Weighted clusters for the spin-1 Heisenberg model on a four-coordinated cubic net, J = (1, 1)

Spins 1 sit on an infinite four-coordinated cubic net. Its 3D cell has twelve sites (A1 to A12), and A3(0,−1,0) is A3 shifted by (0,−1,0) cells. Each cell's 24 bonds form two symmetry classes:
class 1, J₁ = 1: A1–A2, A1–A3(0,−1,0), A2–A3, A4–A7, A4–A9(−1,0,0), A5–A8, A5–A10, A6–A11, A6–A12(0,0,1), A7–A9, A8–A10(−1,−1,−1), A11–A12 (making chains)
class 2, J₂ = 1: A1–A5, A1–A5(−1,0,−1), A2–A6, A2–A6(0,−1,−1), A3–A4, A3–A4(1,1,0), A7–A11, A7–A11(1,0,1), A8–A9, A8–A9(0,−1,−1), A10–A12(2,0,1), A10–A12(1,−1,1) (making chains)
H = Σ J Sᵢ·Sⱼ counts each bond once, with ħ = 1. Bound the ground-state energy per site, e.

Bounds are rounded outwards (lower ones down, upper ones up), and a tiny safety margin can shift even round values. Gaps and percentages come from the printed numbers.

Let c₁, c₂ be the means of ⟨S·S⟩ over each class. Then e = c₁ + c₂. Adding angular momenta shows 2c₁ + 2c₂ ≥ −5 on a four-arm star (A1, A2, A5, A3(0,−1,0), A5(−1,0,−1)). Multiplying by 0.5 gives e ≥ −2.5000.

Any state bounds e from above. These repeat a unit along the given cell vectors, perhaps with commuting or disjoint gates on top, so that interval arithmetic can evaluate them on the infinite lattice.
optimized unit | repeated by | e ≤
24 unentangled spins | (1,1,0) (1,0,1) (0,1,1) | −2 + 10⁻⁶
24 spins with 48 commuting gates exp(−iθSᶻSᶻ), one a bond, in local axes | (1,1,0) (1,0,1) (0,1,1) | −2.2649
one 10-site, one 8-site and one 6-site cluster | (1,1,0) (1,0,1) (0,1,1) | −2.1448
one 10-site, one 8-site and one 6-site cluster joined by eight 3-site gates | (1,1,0) (1,0,1) (0,1,1) | −2.2380

For Anderson's cluster bound, spread one cell's total couplings, 12 for c₁ and 12 for c₂, over the matching terms in a cluster, to make an operator W. Averaged over its symmetry copies, ⟨W⟩ = 12e in the ground state, so e ≥ λ/12 for its lowest eigenvalue λ. The weights can be tuned, and other terms added with weights that cancel over equivalent places, since neither changes that average. These are five of 35 clusters tried with tuned weights, each the best trade-off of bound and simplicity in its size range, except III, picked as a weaker contrast:
I, A1 with its four neighbours: A1, A2, A3(0,−1,0), A5, A5(−1,0,−1)
II, a class-1 bond with four of its six neighbours: A1, A2, A5(−1,0,−1), A6(0,−1,−1), A3, A3(0,−1,0)
III, a hexagon: A1, A5, A8, A9, A4(1,0,0), A3(0,−1,0)
IV, A1 with its four neighbours and two further sites: A1, A2, A3(0,−1,0), A5, A5(−1,0,−1), A3, A2(0,−1,0)
V, a class-2 bond with its six neighbours and two further sites: A1, A5, A8, A3(0,−1,0), A2, A10, A1(1,0,1), A5(−1,0,−1), A9, A4(1,0,0)

The table has certified lower bounds on e, with the number of free weights in brackets. The gap is from a row's best bound to the best trial state's energy, relative to that energy's magnitude, 2.2649.
cluster | sites | bonds by class | equal weights | tuned weights | added pair terms | added four-site terms | gap | seconds
I | 5 | 2+2 | −2.5001 | none free | none free | none free | 10% | <0.1
II | 6 | 3+2 | −2.7685 | −2.7307 (1) | −2.7307 (2) | none free | 21% | 0.1
III | 6 | 3+3 | −2.8725 | none free | none free | none free | 27% | <0.1
IV | 7 | 4+2 | −2.7344 | −2.5001 (1) | −2.5001 (4) | none free | 10% | 0.2
V | 10 | 5+5 | −2.5946 | −2.4824 (4) | −2.4560 (18) | not run | 8.4% | 40
On V, tuned weights close 34% of the gap from −2.5946 and added pair terms 8.0%. The 5 sites of I beat the 6 of III by 0.3724.

Number the sites of I from 1 to 5. Equal weights put 6 for c₁ on 1–2, 1–3; 6 for c₂ on 1–4, 1–5. For total Sᶻ = 1, 2, 3, 4, 5, W's lowest levels are −30.0000, −30.0000, −30.0000, −6.0000, 24.0000, and no other sector goes below the least of them. Interval Cholesky factorization proves W ≥ −30.0001, so e ≥ −2.5001.

The best lower bound is the table's entry for V with added pair terms, whose certificate isn't printed. So −2.4560 ≤ e ≤ −2.2649, which is 0.2649 to 0.4560 below the unentangled state's −2. Quantum Monte Carlo on 768 sites at temperature 1/20 gives an uncertified −2.3009 ± 0.0005, 81% of the way from the lower bound to the upper.
uncertified mean | optimum of cluster V | best trial state | difference × coefficient in e
c₁ | −1.2280 | −1.1325 | 0.0955
c₂ | −1.2279 | −1.1325 | 0.0954
The last column adds up to 0.1909, which differs from cluster V's gap of 0.1911 owing to rounding.

Reusing cluster I, without added terms, at other values of J₂ gives these bounds, beside its uncertified means:
J₂ | e ≥ | c₁ | c₂
0.25 | −1.6736 | −1.46 | −0.86
0.5 | −1.9156 | −1.39 | −1.06
0.75 | −2.1962 | −1.31 | −1.18
1.25 | −2.8193 | −1.19 | −1.30
1.5 | −3.1492 | −1.14 | −1.34
2 | −3.8311 | −1.06 | −1.39
Used as a trial state at another J₂, the original ground state has energy e + (c₂)(J₂ − 1), which can't be below that row's bound. Since e ≤ −2.2649, J₂ = 2 gives c₂ ≥ (−3.8311 + 2.2649)/1 ≥ −1.567 and J₂ = 0.25 gives c₂ ≤ (−1.6736 + 2.2649)/(−0.75) ≤ −0.788.